Hydrogen in a hard sphere with an electric field and a magnetic field

In atomic units and without spin, H = ½(p + A)² − 1/r + 0.05z, with A = 0.1(−y, x, 0), in the continuum ball r < 6, with ψ = 0 at its wall. Enclose E, the lowest level with L_z = 0. Levels are counted within that sector.

Bounds are rounded outwards (lower ones and floors down, upper ones up). Gaps come from the printed numbers.

Split off U = 0.05z + 0.005(x² + y²), which is at least −0.3 in the ball. The rest, including 0.1L_z, separates, and local energies bound its first levels:
level | orbital | at least | with U = −0.3
1 | 1s | −0.4993 | −0.7993
2 | 2p | −0.0556 | −0.3556
3 | 2s | 0.0127 | −0.2873
4 | 3d | 0.1803 | −0.1197
5 | 4f | 0.4215 | 0.1215

Try f = (6 − r)Y(0, 0), where Y(ℓ, m) are normalized spherical harmonics with Condon–Shortley signs.
  zY(0, 0) = r[(√3/3)Y(1, 0)], and ⟨r⟩ = 3.
  (x² + y²)Y(0, 0) = r²[(2/3)Y(0, 0) − (2√5/15)Y(2, 0)], and ⟨r²⟩ = 72/7.
With ⟨½p²⟩ = 5/36 and ⟨1/r⟩ = 5/12, E ≤ 5/36 − 5/12 + 6/175 ≤ −0.2434, and the variance is 0.1034. Temple's bound E ≥ ⟨H⟩ − variance/(ρ − ⟨H⟩) needs a floor ρ under level 2 but above ⟨H⟩, and −0.3556 is too low.

To raise it, replace U by sU − 0.3(1 − s), so that every level rises with s. A floor ρ for one level then stays valid at larger s. There, each negative root of (H − ρ)v = μ(H − ρ)²v in a basis gives a floor ρ + 1/μ for one of the levels below (Lehmann). With 105 polynomials, and each s chosen beforehand from their Ritz values:
s | floor used | new floors, from level 1 | seconds, given the matrices
0.7 | 0.1215 for level 5 | −0.5852, −0.1719, −0.0245, 0.1037 | 0.004
1 | 0.1037 for level 4 | −0.4950, −0.1057, 0.0903 | 0.004
With ρ = −0.1057 as the floor for level 2, the single function f gives E ≥ −0.24349 − 0.1034/0.1378 ≥ −1.00. Four orthogonal functions, each normalized, do better:
function | row of H | row of H² | coefficient
(6 − r)Y(0, 0) | −0.2435, 0.2432, 0.0926, 0 | 0.1627, −0.1046, −0.0079, 0.0310 | 5
(6 − r)(r − 3)Y(0, 0) | 0.2432, 0.0400, 0.0612, 0.0791 | −0.1046, 0.3351, 0.0450, 0.0866 | −1
r(6 − r)Y(1, 0) | 0.0926, 0.0612, 0.0300, 0.1861 | −0.0079, 0.0450, 0.0723, 0.1984 | −3
r(6 − r)(r − 15/4)Y(1, 0) | 0, 0.0791, 0.1861, 0.5618 | 0.0310, 0.0866, 0.1984, 0.8548 | 1
That mixture has ⟨H⟩ ≈ −11.3333/36 ≈ −0.3148, ⟨H²⟩ ≈ 6.4075/36 ≈ 0.1780 and variance 0.0789, so −0.70 ≤ E ≤ −0.31.

Lehmann's lower bound is Temple's for the best mixture. Here it and Ritz's upper bound use polynomials in r, x, y and z that vanish at the wall, and Δ ≈ 0.389 is the distance to level 2.
degree | functions | Lehmann from −0.3556 | Lehmann from −0.1057 | Ritz | gap/Δ | seconds, given the matrices
1 | 1 | no bound | −1.00 | −0.24 | 2.0 | 0.003
2 | 3 | −4.4 | −0.73 | −0.38 | 0.90 | 0.003
3 | 6 | −1.32 | −0.64 | −0.46 | 0.46 | 0.003
4 | 10 | −0.74 | −0.548 | −0.490 | 0.15 | 0.003
5 | 15 | −0.524 | −0.5026 | −0.4944 | 0.021 | 0.003
7 | 28 | −0.49504 | −0.494948 | −0.494904 | 1.1e-4 | 0.003
9 | 45 | −0.49490631 | −0.494906130 | −0.494906034 | 2.5e-7 | 0.004

The best function has ⟨z⟩ ≈ −0.205 (f has 0) and ⟨x² + y²⟩ ≈ 1.86 (f has 6.86), and its largest weights are 0.98870 on Y(0, 0), 0.01087 on Y(1, 0), 4.1e-4 on Y(2, 0), 1.2e-5 on Y(3, 0) and 3.6e-7 on Y(4, 0) (uncertified).

Scaling the applied fields:
factor | steps in s | level 2's floor before | after | lower | upper
0.1 | 0 | −0.0856 | −0.0856 | −0.499232 | −0.499231
0.3 | 1 | −0.1456 | −0.0863 | −0.498870 | −0.498869
0.7 | 2 | −0.2656 | −0.0864 | −0.497092 | −0.497090
1 | 2 | −0.3556 | −0.1057 | −0.494907 | −0.494906
1.3 | 3 | −0.4456 | −0.1256 | −0.492090 | −0.492089